Building the Kantorovich potential of five electrons on 13 sites of a square lattice

A finite lattice model has five electrons, at most one per site. The sites are A (2,0), B (3,0), C (1,1), D (2,1), E (3,1), F (0,2), G (1,2), H (2,2), J (3,2), K (4,2), L (1,3), M (2,3), P (3,3):

      A B
    C D E
  F G H J K
    L M P

The Coulomb pair energy 36/r is rounded to w = 36, 25, 18, 16, 13, 12, 11, 10, 9 at squared distances r² = 1, 2, 4, 5, 8, 9, 10, 13, 16. The mean occupations are ρ = A 0.2, B 0.4, C 0.2, D 0.4, E 0.4, F 0.2, G 0.2, H 0.4, J 0.8, K 0.8, L 0.2, M 0.4, P 0.4. A plan is a mixture of configurations (lists of occupied sites) with these means, and V is the least mean repulsion of any plan. No quantum state with these occupations has less.

The pair energies are
   B  C  D  E  F  G  H  J  K  L  M  P
A 36 25 36 25 13 16 18 16 13 11 12 11
B    16 25 36 10 13 16 18 16 10 11 12
C       36 18 25 36 25 16 11 18 16 13
D          36 16 25 36 25 16 16 18 16
E             11 16 25 36 25 13 16 18
F                36 18 12  9 25 16 11
G                   36 18 12 36 25 16
H                      36 18 25 36 25
J                         36 16 25 36
K                            11 16 25
L                               36 18
M                                  36

Given any potential u on the sites, call a configuration's repulsion minus its sum of u its net energy. If c is the lowest of the 1287 net energies, averaging gives V ≥ c + Σ u_i ρ_i. Start from u = 0. The lowest configuration is BCFKM, so V ≥ c = 16 + 10 + 16 + 11 + 25 + 11 + 16 + 9 + 16 + 16 = 146.

If every lowest configuration has at most k electrons in a set S, but ρ(S) > k, raising u on S by δ gains δ(ρ(S) − k), until a fuller configuration ties. Each step scans many sets for an S with a large gain. It lists the configurations that are lowest, then one that ties with them soonest and its present net energy.
1. S = CDEGHJ has ρ = 2.4 but gets 1 from BCFKM. CEFKM has 2 there, at 163, so δ = 17. Now u = (0, 0, 17, 17, 17, 0, 17, 17, 17, 0, 0, 0, 0), c = 129, V ≥ 169.8.
2. S = HJKMP has ρ = 2.8 but gets 2 from BCFKM, CEFKM. BCHKP has 3 there, at 177 − 17 − 17 = 143, so δ = 14. Now u = (0, 0, 17, 17, 17, 0, 17, 31, 31, 14, 0, 14, 14), c = 101, V ≥ 181.
3. S = DGHJ has ρ = 1.8 but gets at most 1 from BCFKM, BCHKP, BFHKP, CEFKM. DGJKM has 3 there, at 216 − 17 − 17 − 31 − 14 − 14 = 123, so δ = 22/2 = 11. Now u = (0, 0, 17, 28, 17, 0, 28, 42, 42, 14, 0, 14, 14), c = 90, V ≥ 189.8.
4. S = ABDEHJKLMP has ρ = 4.4 but gets 4 from BCHKP, BFHKP, DGJKM. AHJKL has 5 there, at 200 − 42 − 42 − 14 = 102, so δ = 12. Now u = (12, 12, 17, 40, 29, 0, 28, 54, 54, 26, 12, 26, 26), c = 42, V ≥ 194.6.
5. S = E has ρ = 0.4 but gets none from AHJKL, BCHKP, BFHKP, DGJKM. EFHKP has 1 there, at 185 − 29 − 54 − 26 − 26 = 50, so δ = 8. Now u = (12, 12, 17, 40, 37, 0, 28, 54, 54, 26, 12, 26, 26), c = 42, V ≥ 197.8.
6. S = EJ has ρ = 1.2 but gets at most 1 from AHJKL, BCHKP, BFHKP, DGJKM, EFHKP. AEGJM has 2 there, at 205 − 12 − 37 − 28 − 54 − 26 = 48, so δ = 6. Now u = (12, 12, 17, 40, 43, 0, 28, 54, 60, 26, 12, 26, 26), c = 36, V ≥ 199.
7. S = ABDEHJKMP has ρ = 4.2 but gets 4 from AEGJM, AHJKL, DGJKM, EFHKP. AEHKP has 5 there, at 203 − 12 − 43 − 54 − 26 − 26 = 42, so δ = 6. Now u = (18, 18, 17, 46, 49, 0, 28, 60, 66, 32, 12, 32, 32), c = 12, V ≥ 200.2.
8. S = JP has ρ = 1.2 but gets 1 from AEGJM, AEHKP, AHJKL, BDJKM, DGJKM, EFHKP. BDGJP has 2 there, at 204 − 18 − 46 − 28 − 66 − 32 = 14, so δ = 2. Now u = (18, 18, 17, 46, 49, 0, 28, 60, 68, 32, 12, 32, 34), c = 10, V ≥ 200.6.
9. S = C has ρ = 0.2 but gets none from AEGJM, AEHKP, AHJKL, BDGJP, BDJKM, DGJKM, EFHKP. CEHKP has 1 there, at 203 − 17 − 49 − 60 − 32 − 34 = 11, so δ = 1. Now u = (18, 18, 18, 46, 49, 0, 28, 60, 68, 32, 12, 32, 34), c = 10, V ≥ 200.8.
10. S = CFJ has ρ = 1.2 but gets at most 1 from AEGJM, AEHKP, AHJKL, BDGJP, BDJKM, CEHKP, DGJKM, EFHKP. AFHJK has 2 there, at 189 − 18 − 60 − 68 − 32 = 11, so δ = 1. Now u = (18, 18, 19, 46, 49, 1, 28, 60, 69, 32, 12, 32, 34), c = 9, V ≥ 201.

No set is short now, yet the lowest configurations still can't be mixed into ρ. Maximizing over all potentials at once, a linear program, gives u = (13, 15, 16, 41, 49, −2, 25, 60, 81, 38, 15, 38, 47), c = −7 and V ≥ 201.6. Its lowest configurations do yield a plan, which attains that bound:
probability | configuration | repulsion | sum of u
0.2 | AEGJP | 25 + 16 + 16 + 11 + 16 + 36 + 18 + 18 + 16 + 36 = 208 | 215
0.2 | BDJKM | 25 + 18 + 16 + 11 + 25 + 16 + 18 + 36 + 25 + 16 = 206 | 213
0.2 | BHJKL | 16 + 18 + 16 + 10 + 36 + 18 + 25 + 36 + 16 + 11 = 202 | 209
0.2 | CEHKP | 18 + 25 + 11 + 13 + 25 + 25 + 18 + 18 + 25 + 25 = 203 | 210
0.2 | DFJKM | 16 + 25 + 16 + 18 + 12 + 9 + 16 + 36 + 25 + 16 = 189 | 196
Hence V = 0.2·208 + 0.2·206 + 0.2·202 + 0.2·203 + 0.2·189 = 201.6, which is 51.32 below the mean field, Σ_{i<j} w_ij ρ_i ρ_j = 252.92. Relative to that 51.32, the gap was 108% initially, 40% after step 2, 7.4% after step 5, 1.9% after step 8 and 1.2% after step 10.

Since c doesn't depend on ρ, the same u is a tangent bound for every other density:
charge moved | tangent bound | exact | an optimal plan
0.2 from D to K | 201.6 − 0.2·3 = 201 | 201.4 | 0.2 AGJKP + 0.2 BDJKM + 0.2 BHJKL + 0.2 CEJKM + 0.2 EFHKP
0.2 from G to J | 201.6 + 0.2·56 = 212.8 | 214.2 | 0.2 AEHJP + 0.2 BDJKM + 0.2 BHJKL + 0.2 CEJKM + 0.2 DFJKP
0.2 from K to B | 201.6 − 0.2·23 = 197 | 199 | 0.2 AEGJM + 0.2 BDJKM + 0.2 BDJLP + 0.2 BFHJK + 0.2 CEHKP
0.4 from E to H | 201.6 + 0.4·11 = 206 | 209.4 | 0.2 AHJKL + 0.2 BCHJP + 0.2 BHJKM + 0.2 DFHKP + 0.2 DGJKM